The quadrupole moment Θ_zz of CuCO⁺ from energy bounds alone

CuCO⁺ is linear, in the order Cu–C–O along z. It has Cu–C = 1.92 Å and C–O = 1.12 Å. Ĥ is the Coulomb Hamiltonian of 10 electrons (32 more are frozen) in 9 orbitals: 1δ⁴ 4π⁴ 11σ² of Hartree–Fock (RHF) in def2-TZVP, and the span of their 4 most occupied MP2 natural virtuals. Its rounded integrals define a finite-basis problem, not the continuum one. Energies are in mEh, with totals counted from E(RHF) = −1751.491 Eh. The Fock levels are 1δ −793 (100% on Cu), 4π −785 (94% on Cu), 11σ −743 (76% on Cu), 5π 1244 and 2δ 1501. Percentages are uncertified weights of orbitals on atoms and, below, of vectors in excitations i → a of the RHF determinant (only the largest are listed).

ψ is the lowest of 1368 ¹A₁ states (in C₂v), and A is the quadrupole moment Θ_zz, ½Σq(3z² − r²) over all charges q, about the centre of nuclear charge (in ea₀²). Operators are projected on these states. Enclose ⟨A⟩ in ψ from the concavity of the lowest energy of Ĥ + λA, using a sharp floor under the second level and these trial states, found anew at each λ in fixed orbitals: configuration interaction with at most a given number of unpaired electrons, the seniority. Bounds are rounded outwards. Widths are taken from the printed bounds; other table entries, intermediate steps and diagnostics use unrounded values.

As exceptions, the worked example's bounds on ⟨A⟩, its δ, each λ* and ratios quoted in the text come from the printed numbers. The Ritz bound U is rounded up, and Temple's L down.

Shell by shell, RHF gives 30.917 (nuclei and frozen electrons) − 4×2.116 (1δ) − 4×3.397 (4π) − 2×2.582 (11σ) ≈ 3.70. A's spectrum lies between A₋ = 0.7 and A₊ = 11.9. With ψ as a trial state, the lowest ¹A₁ level of Ĥ + λ(A − 3.7) obeys E₀(λ) ≤ E₀(0) + λ(⟨A⟩ − 3.7). So ⟨A⟩ is enclosed by a Ritz bound U ≥ E₀(0) and Temple's L = E − σ²/(β − E) ≤ E₀(±λ), where E and σ are a trial state's mean energy and spread. β is the second level (at λ = 0, 97% 4π → 5π) rounded down, and is proved by an untimed Cholesky factorization after lifting the lowest state. λ is in mEh per ea₀².

Seniority 2 (336 functions) has U = −42.2. At λ = 500, L = −293.44 − 811.78²/(1398 + 293.44) ≈ −683.1, so ⟨A⟩ ≥ 3.7 + (−683.1 + 42.2)/500 ≈ 2.4. At λ = −200, L = −102.04 − 673.60²/(1141 + 102.04) ≈ −467.1, so ⟨A⟩ ≤ 3.7 + (−42.2 + 467.1)/200 ≈ 5.9.
λ | E | σ | β | L | ⟨A⟩
−1000 | −1443.3 | 760 | −1687 | none | –
−500 | −390.2 | 838 | 543 | −1141.9 | ≤ 5.9
−200 | −102.0 | 674 | 1141 | −467.1 | ≤ 5.9
−100 | −57.7 | 660 | 1237 | −393.9 | ≤ 7.3
−50 | −46.4 | 658 | 1276 | −373.7 | ≤ 10.4
0 | −42.2 | 659 | 1310 | −363.1 | –
100 | −53.9 | 667 | 1361 | −368.7 | ≥ 0.4
200 | −89.1 | 686 | 1394 | −406.1 | ≥ 1.8
500 | −293.4 | 812 | 1398 | −683.1 | ≥ 2.4
1000 | −801.5 | 1220 | 881 | −1691.2 | ≥ 2.0

Summed over excited states, the uncertified curvature −E₀″(0) is χ = 2×1.51²/1556 (62% 4π → 5π) + … ≈ 0.00296. If the uncertainty δ = U − L(0) = 320.9 and χ stayed constant, ±λ would give a width of 2δ/λ + χλ, which is least, 2.8, at λ* = √(641.8/0.00296) ≈ 470. Of the actual 3.5, rounding aside, about 53% comes from the errors of L, 27% from curvature and the rest from the error of U.

For each trial space, trying round λ in a range set by λ*, the excitation gap and A's spread, and with the width in units of 0.0330, the distance from RHF's 3.7008 to the uncertified true 3.7338:
trial | dimension | ms each | δ | λ* | best λ tried | lower | upper | width
RHF | 1 | <0.1 | 520 | 590 | 500, −200 | 1.9 | 7.1 | 160
seniority 0 | 126 | 0.7 | 320 | 460 | 500, −200 | 2.3 | 5.9 | 110
seniority 2 | 336 | 4 | 320 | 470 | 500, −200 | 2.4 | 5.9 | 110
seniority 4 | 1056 | 110 | 6.3 | 65 | ±50 | 3.54 | 3.95 | 12
seniority 6 | 1326 | 260 | 4.3 | 54 | ±50 | 3.57 | 3.90 | 10

From seniority 2 to seniority 6, δ shrinks 74-fold and the width 11-fold. Every interval contains the RHF value, 3.701, so the direction of the correlation shift is not decided. Of the uncertified shift, 0.0330, changes of occupation (chiefly 1δ −0.029, 4π −0.029, 5π +0.030 and 2δ +0.029) supply 0.0364. The other −0.0034 is off-diagonal, A_pq times the density matrix, with its largest terms from 4π–5π (4×0.621×(−0.00602) ≈ −0.015) and 1δ–2δ (4×0.436×0.00658 ≈ 0.011).

Varying C–O, with new orbitals but λ kept near its best value above, seniority 6 gives:
C–O | RHF value | β − U | δ | λ | lower | upper
1.00 Å | 4.295 | 1478 | 4.5 | ±100 | 4.19 | 4.45
1.12 Å | 3.701 | 1448 | 4.3 | ±50 | 3.57 | 3.90
1.20 Å | 3.252 | 1372 | 3.6 | ±20 | 3.05 | 3.62
1.30 Å | 2.651 | 417 | 6.0 | ±20 | 0.7 | 5.6